The order of the low levels of BeH₂⁴⁺ (triangle with sides R and 3R/2 at 120°, R = 1.25 bohr)

Two electrons move in the continuum around fixed nuclei: Be is a distance R from H(1) and H(2) is 3R/2 from it, at an angle of 120°, where R = 1.25. In atomic units Ĥ = h₁ + h₂ + 1/r₁₂, with h = −∇²/2 − 4/r_Be − 1/r_H(1) − 1/r_H(2). Energies omit the nuclear repulsion, 4/1.25 + 1/1.875 + 4/2.724 ≈ 5.202. The point group is Cs, with Be at (0.63, 0, 0), H(1) at (−0.50, −0.53, 0) and H(2) at (−2.04, 0.53, 0). Levels are numbered 1¹A′, 2¹A′, … in each sector. How much of their order can be proved?

Bounds are rounded outwards (lower ones down, upper ones up). Gaps come from the printed numbers.

The states of h below −1.29 are counted by the eigenvalues above 1 of its Birman–Schwinger kernel. Expanding that in 1518 Sturmians, with a bound on the rest, shows that eigenvalue number 16 is at most 0.97, so there are only 15: 11×a′ + 4×a″. Gaussian orbitals |i⟩ approximate those, and 11×a′ + 4×a″ more allow for correlation. Bounds on their residuals prove h ≥ Σ eᵢ|i⟩⟨i| − 1.29(1 − P), where P projects on all 30. These are the main ones used below, with their radius about the centre of charge, their mean inverse distance from each kind of centre (which shows where they sit) and their e:

orbital | √⟨r²⟩ | ⟨1/r_Be⟩ | ⟨1/r_H(1)⟩ | ⟨1/r_H(2)⟩ | e
1a′ | 0.757 | 4.00 | 0.81 | 0.37 | −9.174
2a′ | 1.08 | 1.02 | 1.50 | 0.52 | −3.757
3a′ | 1.35 | 1.02 | 0.72 | 0.42 | −3.063
1a″ | 1.35 | 1.05 | 0.71 | 0.37 | −3.031
4a′ | 1.8 | 1.05 | 0.52 | 0.31 | −2.792
5a′ | 2.1 | 0.57 | 0.62 | 1.13 | −2.324

Without repulsion a configuration has its bare energy, the sum of its e. A state with an electron outside P is only known to lie above −9.174 − 1.29 = −10.464, a ceiling on every bound from these orbitals. Bazley's projection restores part of the repulsion: by Cauchy–Schwarz, 1/r₁₂ is at least the operator that is (Q r₁₂ Q)⁻¹ on a set Q of configurations and 0 elsewhere, so that replacement lowers every level. Here Q holds all 900 products, and the true Ĥ in the same space gives upper bounds (15 s). Each gap is relative to the level's distance below the one-electron ion at −9.173.

level | leading configuration (uncertified) | its bare energy | lower | upper | gap
1¹A′ | (1a′)² 98% | −9.174 − 9.174 = −18.348 | −16.162 | −15.998 | 2.4%
1³A′ | 1a′ 2a′ 97% | −9.174 − 3.757 = −12.931 | −12.120 | −12.110 | 0.34%
2¹A′ | 1a′ 2a′ 93% | −9.174 − 3.757 = −12.931 | −12.026 | −11.997 | 1.0%
2³A′ | 1a′ 3a′ 90% | −9.174 − 3.063 = −12.237 | −11.404 | −11.392 | 0.54%
3¹A′ | 1a′ 3a′ 84% | −9.174 − 3.063 = −12.237 | −11.345 | −11.324 | 0.98%
1³A″ | 1a′ 1a″ 95% | −9.174 − 3.031 = −12.205 | −11.339 | −11.326 | 0.60%
1¹A″ | 1a′ 1a″ 92% | −9.174 − 3.031 = −12.205 | −11.268 | −11.243 | 1.2%
3³A′ | 1a′ 4a′ 95% | −9.174 − 2.792 = −11.966 | −11.179 | −11.169 | 0.50%
4¹A′ | 1a′ 4a′ 90% | −9.174 − 2.792 = −11.966 | −11.089 | −11.062 | 1.4%
4³A′ | 1a′ 5a′ 90% | −9.174 − 2.324 = −11.498 | −10.999 | −10.984 | 0.83%
5¹A′ | 1a′ 5a′ 83% | −9.174 − 2.324 = −11.498 | −10.954 | −10.925 | 1.7%

The same calculation puts every other level at −10.576 or above, so exactly 6·1 + 5·3 = 21 states lie lower, counting each level's spin and spatial degeneracy. The proved order is 1¹A′ < 1³A′ < 2¹A′ < 2³A′ < {3¹A′, 1³A″} < 1¹A″ < 3³A′ < 4¹A′ < 4³A′ < 5¹A′, with overlapping enclosures in braces.

Separate Temple–Lehmann bounds with correlated Gaussians, listed only where they beat Bazley's and at least halve the gap, narrow 1¹A′ to [−16.0067494, −16.0067274], 1³A′ to [−12.112065, −12.111623] and 1³A″ to [−11.329332, −11.328792].

Where one configuration makes up at least half of both a triplet and a singlet of the same symmetry, the best of these enclosures test Hund's rule. The means are those of the pure configuration in each spin:

configuration | levels | ⟨r₁₂⟩ | ⟨1/r₁₂⟩ | singlet − triplet | lower level
1a′ 2a′ | 1³A′, 2¹A′ | 1.36, 1.30 | 0.864, 1.02 | [0.085623, 0.115065] | triplet
1a′ 3a′ | 2³A′, 3¹A′ | 1.32, 1.25 | 0.922, 1.07 | [0.047, 0.080] | triplet
1a′ 1a″ | 1³A″, 1¹A″ | 1.28, 1.21 | 0.941, 1.09 | [0.060792, 0.086332] | triplet
1a′ 4a′ | 3³A′, 4¹A′ | 1.42, 1.38 | 0.842, 1.01 | [0.080, 0.117] | triplet
1a′ 5a′ | 4³A′, 5¹A′ | 2.44, 2.43 | 0.510, 0.563 | [0.030, 0.074] | triplet